Partition function of an Ising antiferromagnet on a random cubic graph

Spins σ = ±1 on sites a to l have H = −ΣJσσ′ over 18 bonds.
J = −1: af, ag, aj, bc, bg, bi, ce, ck, di, dj, dk, ef, eh, fl, gi, hj, hl, kl
Bound ln Z at kT = 2.

Bounds are rounded outwards (lower ones down, upper ones up), and the gaps between them come from the printed numbers.

As a trial state, keep only the tree af, ag, bg, ce, ck, di, dj, dk, ef, eh, hl. Correlations multiply along it, with t = tanh(1/2) = 0.4621, so the other bonds' J⟨σσ⟩ are: aj via feckd, −t⁶; bc via gafe, t⁵; bi via gafeckd, −t⁸; fl via eh, t³; gi via afeckd, t⁷; hj via eckd, t⁵; kl via ceh, −t⁴. Gibbs–Bogoliubov adds (t³ − t⁴ + 2t⁵ − t⁶ + t⁷ − t⁸)/T to 12 ln 2 + 11 ln cosh(1/2), so ln Z ≥ 9.682. Retuning the tree's correlations gives 9.698, with ef moving most, to −0.58.

If a random tree contains each bond with probability ρ, then H is the mean of tree models with couplings J/ρ, and convexity bounds ln Z from above. With the two trees
af, bc, bi, ck, di, dj, ef, fl, gi, hj, kl
ag, aj, bc, bg, ce, di, dk, eh, fl, gi, hl
equally likely, ln Z ≤ 12 ln 2 + 7 ln cosh(1) + 4 ln cosh(1/2) ≤ 11.835. Over all 8,165 spanning trees, ρ is the effective resistance: it runs from about 0.55 on bi to about 0.67 on ag. The unrounded values give 11.657.

Any n sites can hold Σρ ≤ n − 1, and within that limit the best ρ evens out |J|/ρ. The densest part is the whole graph, with Σ|J| = 18 for eleven tree bonds. So ln Z ≤ 12 ln 2 + 11 ln cosh(9/11) ≤ 11.650, whatever the signs.

Splitting Z by the relative signs of some spins merges them into one, which feels the sum of their fields. Each line bounds one branch's ln Z with its own best ρ, after any constant ΣJσσ′/T among the merged spins.
b = g: field −a − c − 2i; −1/2 + 11 ln 2 + ln cosh(1) + 9 ln cosh(5/6) ≤ 10.378
b = −g: field a − c; 1/2 + 11 ln 2 + 9 ln cosh(7/9) + ln cosh(1/2) ≤ 10.730
b = g = e: field −a − 2c − f − h − 2i; −1/2 + 10 ln 2 + 2 ln cosh(1) + 7 ln cosh(13/14) ≤ 9.963
b = g = −e: field −a + f + h − 2i; −1/2 + 10 ln 2 + ln cosh(1) + 7 ln cosh(6/7) + ln cosh(1/2) ≤ 9.293
b = −g = e: field a − 2c − f − h; 1/2 + 10 ln 2 + ln cosh(1) + 7 ln cosh(6/7) + ln cosh(1/2) ≤ 10.293
b = −g = −e: field a + f + h; 1/2 + 10 ln 2 + 5 ln cosh(4/5) + 2 ln cosh(3/4) + 2 ln cosh(1/2) ≤ 9.643
b = g = e = j: field −2a − 2c − d − f − 2h − 2i; −1/2 + 9 ln 2 + 8 ln cosh(17/16) ≤ 9.59573
b = g = e = −j: field −2c + d − f − 2i; −1/2 + 9 ln 2 + 4 ln cosh(1) + 2 ln cosh(3/4) + 2 ln cosh(1/2) ≤ 8.23021
b = g = −e = j: field −2a − d + f − 2i; −1/2 + 9 ln 2 + 4 ln cosh(1) + 2 ln cosh(3/4) + 2 ln cosh(1/2) ≤ 8.23021
b = g = −e = −j: field d + f + 2h − 2i; −1/2 + 9 ln 2 + 3 ln cosh(1) + 3 ln cosh(5/6) + 2 ln cosh(1/2) ≤ 8.21948
b = −g = e = j: field −2c − d − f − 2h; 1/2 + 9 ln 2 + 2 ln cosh(1) + 4 ln cosh(7/8) + 2 ln cosh(1/2) ≤ 9.21443
b = −g = e = −j: field 2a − 2c + d − f; 1/2 + 9 ln 2 + 3 ln cosh(1) + 3 ln cosh(5/6) + 2 ln cosh(1/2) ≤ 9.21948
b = −g = −e = j: field −d + f; 1/2 + 9 ln 2 + 4 ln cosh(5/8) + 4 ln cosh(1/2) ≤ 7.95392
b = −g = −e = −j: field 2a + d + f + 2h; 1/2 + 9 ln 2 + 4 ln cosh(1) + 2 ln cosh(3/4) + 2 ln cosh(1/2) ≤ 9.23021
The table sums Z over these branches and those of further splits, giving each its own retuned tree for the lower bound. The spins are picked greedily for the upper bound, in an untimed search. Gaps are relative to ln Z − 12 ln 2, which by enumeration is 1.991.
spins merged | ln Z ≥ | ln Z ≤ | gap | time
bg | 9.812 | 11.263 | 73% | 0.1 s
bge | 9.941 | 11.252 | 66% | 0.2 s
bgej | 10.138 | 10.987 | 43% | 0.3 s
bgeja | 10.174 | 10.755 | 29% | 0.5 s
bgejai | 10.215 | 10.612 | 20% | 0.6 s
bgejaik | 10.273 | 10.585 | 16% | 1 s
bgejaikl | 10.309 | 10.310 | 0.050% | 0.2 s

Of one ring of 3 bonds, that one is frustrated; of one ring of 4 bonds, none is frustrated. Enumeration gives the levels −12 (×4), −10 (×50), −8 (×162), −6 (×284), … and ln Z = 10.309. Bethe's choice ρ = 1 gives 10.480, which the bounds already show to be too high. At other temperatures, without branching, ln Z is bounded as follows.
T | tree ≥ | exact | reweighted ≤
8 | 8.40 | 8.46 | 8.55
4 | 8.66 | 8.86 | 9.22
1 | 13.91 | 14.68 | 19.11
1/2 | 25.44 | 25.60 | 36.71